Relaxation rate of a birth–death process with inflow

A count n = 0, 1, 2, … rises by one at rate b(n) = 6 (inflow) and falls by one at rate d(n) = n + 20n/(n² + 1) (decay + substrate-inhibited removal). Bound the generator's gap Δ, with no cut-off on n.

Bounds are rounded outwards (lower ones down, upper ones up), and the constant B in Hardy's inequality is rounded up. Percentages come from the printed bounds.

For any observable f, the differences f(n+1) − f(n) decay under a tridiagonal matrix whose row n is −d(n), a(n) = b(n) + d(n+1), −b(n+1). Constants drop out, so its lowest level is Δ. A positive trial vector with successive ratios v(n) gives Chen's Barta-type bound Δ ≥ inf κ(n), κ = a(n) − d(n)/v(n−1) − b(n+1)v(n).
With v = 1, κ = (n⁴ + 2n³ − 17n² − 18n + 22)/[(n² + 1)(n² + 2n + 2)], and runs 11, −1, −1, −5/17, 31/221, 0.397, …. Its least value is at n = 1, and gives no bound.
With v = 9/7, κ = (14n⁵ − 17n⁴ + 232n³ − 807n² − 762n + 1170)/[63(n² + 1)(n² + 2n + 2)], and runs 65/7, −17/63, −31/63, −1/119, 0.361, 0.649, …. Its least value is at n = 2, and gives no bound.

From π(n+1)/π(n) = b(n)/d(n+1), the equilibrium π runs 0.40, 0.22, 0.13, 0.087, 0.060, 0.041, 0.027, 0.016, 0.0093, 0.0050, 0.0025, …, with median 1. Hardy's inequality gives Δ ≥ 1/(4B), where B is the largest product of a tail's probability and the resistance Σ1/(πb) between it and the median. From the unrounded π, the largest on each side are 1/b(0) = 1/6 for n = 0 and 0.1024 × 6.710 for n ≥ 5. So Δ ≥ 1/(4 × 0.688) ≥ 0.363.

To force κ ≥ x, take p(n) = b(n+1)v(n) from the pivots p(n) = a(n) − x − b(n)d(n)/p(n−1):
n | b | d | a | p at x = 0.96, rounded down | at 0.97, up
0 | 6 | 0 | 17 | 16.04 | 16.03
1 | 6 | 11 | 16 | 10.92 | 10.92
2 | 6 | 10 | 15 | 8.545 | 8.536
3 | 6 | 9 | 250/17 | 7.426 | 7.41
4 | 6 | 148/17 | 193/13 | 6.852 | 6.827
5 | 6 | 115/13 | 564/37 | 6.537 | 6.499
6 | 6 | 342/37 | 15.8 | 6.356 | 6.297
7 | 6 | 9.8 | 214/13 | 6.25 | 6.154
8 | 6 | 136/13 | 705/41 | 6.192 | 6.026
9 | 6 | 459/41 | 1816/101 | 6.172 | 5.864
10 | 6 | 1210/101 | 1147/61 | 6.196 | 5.576
11 | 6 | 781/61 | 570/29 | 6.296 | 4.909
12 | 6 | 396/29 | 349/17 | 6.556 | 2.87
13 | 6 | 247/17 | 4220/197 | 7.164 | −9.923
14 | 6 | 3038/197 | 2523/113 | 8.451 | –
15 | 6 | 1845/113 | 5974/257 | – | –
As p(14) ≥ (4/3)b(15), continue with v = 4/3. Then κ(15 + j) − 0.96 ≥ (25j⁵ + 1729j⁴ + 47673j³ + 653347j² + 4433168j + 11846178)/[100(j² + 32j + 257)(j² + 30j + 226)] ≥ 0, so Δ ≥ 0.96. The pivot −9.923 shows that a finite block has a level at or below 0.97, so Δ ≤ 0.97.

The same two tests, with x optimized:
pivots kept | tail v | Δ ≥ | Δ ≤ | width over the best upper bound | seconds
3 | 11/9 | 0.00891 | 4.76 | 494% | 0.2
6 | 8/7 | 0.855 | 1.69 | 87% | 0.2
9 | 21/20 | 0.9546 | 1.11 | 16% | 0.2
11 | 51/50 | 0.96170 | 1.006 | 4.6% | 0.2
14 | 51/50 | 0.96218 | 0.9669 | 0.49% | 0.2
17 | 51/50 | 0.962301 | 0.96257 | 0.028% | 0.2
20 | 51/50 | 0.962308 | 0.962318 | 0.0010% | 0.2

So 0.962308 ≤ Δ ≤ 0.962318, a width of 0.0010% of the upper bound. Hardy reaches 38% of that bound. The test function n has ⟨b⟩/Var n ≈ 6.00/4.14, about 1.51 times that bound (uncertified).